Barta bounds for the 3pσ level of AlH¹³⁺ at R = 0.6

An electron in ℝ³ has H = −½Δ − 13/r_A − 1/r_B in atomic units, with A and B fixed 0.6 apart. With ξ = (r_A+r_B)/0.6 and η = (r_B−r_A)/0.6, 3pσ is f(ξ)g(η), where f has one node and g has one node. We enclose its energy E without any integral.

Bounds are rounded outwards (lower ones down, upper ones up). Gaps come from the printed bounds.

For E = −(50/9)p², 2r_Ar_B(H−E) acts on fg as the sum of
X = −(ξ²−1)∂² − 2ξ∂ + p²(ξ²−1) − 8.4ξ and Y = −(1−η²)∂² + 2η∂ + p²(1−η²) − 7.2η.
X's second eigenvalue α and Y's second β grow with p and cancel at 3pσ, so α + β ≥ 0 at some p proves E ≥ −(50/9)p². Barta's inequality, applied between the nodes, keeps them within the ranges of Xf/f and Yg/g for trial functions with the right numbers of nodes. These ratios have poles unless Xf and Yg vanish at the nodes.

From below, take p = 1.385, t = (ξ−1)/(ξ+1) in [0,1), and f = (ξ+1)^(2.033) e^(−1.385ξ)h(t). Then Xf/f has the term (2.77×3.033 − 8.4)ξ ≥ 0.00141, and the rest is −7.6644 − 4.1331t − [t(1−t)²h″ + (1 − 3.474t − 3.066t²)h′]/h. Put h = (t−0.2458)exp(∫v dt) with v = ℓ + (t−0.2458)(−0.018), where ℓ ≈ 0.1400 has the least degree that makes Xf vanish at 0.2458. That makes the rest
−3.7405 − 0.0230t + 0.0392t² − 0.0328t³ + 0.0058t⁴ − 0.0003t⁵,
which runs from −3.7405 at t = 0 to −3.7515 at 1. Adding the ξ term's 0.00141, α ≥ −3.751.
Put g = (η−0.741)exp(∫v dη) with v = ℓ + (η−0.741)(−0.151 + 0.069η), where ℓ ≈ 1.6433 has the least degree that makes Yg vanish at 0.741. Then Yg/g = 1.9182 − 7.2η − 1.9182η² − (1−η²)(2.8786 − 0.5716η + 0.2831η² − 0.0279η³ + 0.0048η⁴) + 2η(1.7552 − 0.2021η + 0.069η²) − (−4.7374 − 3.1486η + 0.302η² − 0.138η³), the last bracket coming from differentiating the factor (η−0.741). That is
3.7770 + 0.0306η − 0.0290η² − 0.2677η³ + 0.2783η⁴ − 0.0279η⁵ + 0.0048η⁶,
whose turning and end values are 4.2961 at η = −1, 3.7723 at −0.20, 3.7803 at 0.18, 3.7520 at 0.81 and 3.7662 at 1. So β ≥ 3.751, α + β ≥ 0, and E ≥ −(50/9)(1.385)² ≥ −10.657. Here and below, coefficients are shown rounded, but each step and value uses the exact ones.

From above, take p = 1.376, and f = (ξ+1)^(2.052) e^(−1.376ξ)h(t). Then Xf/f has the term (2.752×3.052 − 8.4)ξ ≤ −0.000896, and the rest is −7.6991 − 4.2107t − [t(1−t)²h″ + (1 − 3.4t − 3.104t²)h′]/h. Put h = (t−0.2495)exp(∫v dt) with v = ℓ + (t−0.2495)(−0.022), where ℓ ≈ 0.1477 has the least degree that makes Xf vanish at 0.2495. That makes the rest
−3.8443 − 0.0040t + 0.0270t² − 0.0397t³ + 0.0077t⁴ − 0.0005t⁵,
whose turning and end values are −3.8443 at t = 0, −3.8445 at 0.09, −3.8439 at 0.42 and −3.8537 at 1. Adding the ξ term's −0.000896, α ≤ −3.844.
Put g = (η−0.742)exp(∫v dη) with v = ℓ + (η−0.742)(−0.187 + 0.163η), where ℓ ≈ 1.6510 has the least degree that makes Yg vanish at 0.742. Then Yg/g = 1.8934 − 7.2η − 1.8934η² − (1−η²)(2.8951 − 0.7763η + 0.6783η² − 0.1004η³ + 0.0266η⁴) + 2η(1.7897 − 0.3079η + 0.163η²) − (−4.8240 − 2.9759η + 0.374η² − 0.326η³)
= 3.8223 + 0.1316η − 0.6664η² − 0.0239η³ + 0.6517η⁴ − 0.1004η⁵ + 0.0266η⁶,
whose turning and end values are 3.8268 at η = −1, 3.5882 at −0.70, 3.8288 at 0.10, 3.7221 at 0.72 and 3.8415 at 1. So β ≤ 3.842, α + β ≤ −0.002, and E ≤ −(50/9)(1.376)² ≤ −10.518.

At p = 1.385, α's floor −3.751 becomes −4.84 with the node 0.2458 at 0.2358, −4.08 with the node 0.2458 at 0.2558 and −3.751 without the coefficient −0.018. At p = 1.385, β's floor 3.751 becomes 1.86 with the node 0.741 at 0.691, 2.24 with the node 0.741 at 0.791, 3.48 without the coefficient −0.151 and 3.717 without the coefficient 0.069. Without (ξ+1)^(2.033), Xf/f would fall like −5.63ξ and give no bound.

Tuning p, the nodes and the polynomials in the two exponents, of the listed degrees in t and η, gives these bounds on E. It starts from a fit to the finite-difference results below. The slack is how far the floors lie under α and β at the true p.
degrees | lower | upper | gap/(−E) | slack under α, β | time
1, 1 | −10.9 | −9.3 | 15% | 0.009, 0.3 | 80 ms
1, 2 | −10.69 | −10.24 | 4.2% | 0.009, 0.07 | 70 ms
2, 3 | −10.632 | −10.535 | 0.91% | 0.0008, 0.02 | 70 ms
2, 4 | −10.612 | −10.581 | 0.29% | 0.0008, 0.007 | 70 ms
3, 5 | −10.6055 | −10.5971 | 0.079% | 4×10⁻⁶, 0.003 | 70 ms
4, 7 | −10.60286 | −10.60207 | 0.0075% | <10⁻⁶, 0.0003 | 90 ms
5, 9 | −10.602601 | −10.602529 | 0.00068% | <10⁻⁶, 3×10⁻⁵ | 0.1 s

Finite differences, uncertified, give E ≈ −10.6026 and α = −β ≈ −3.782, with f vanishing at t ≈ 0.247 and g vanishing at η ≈ 0.742.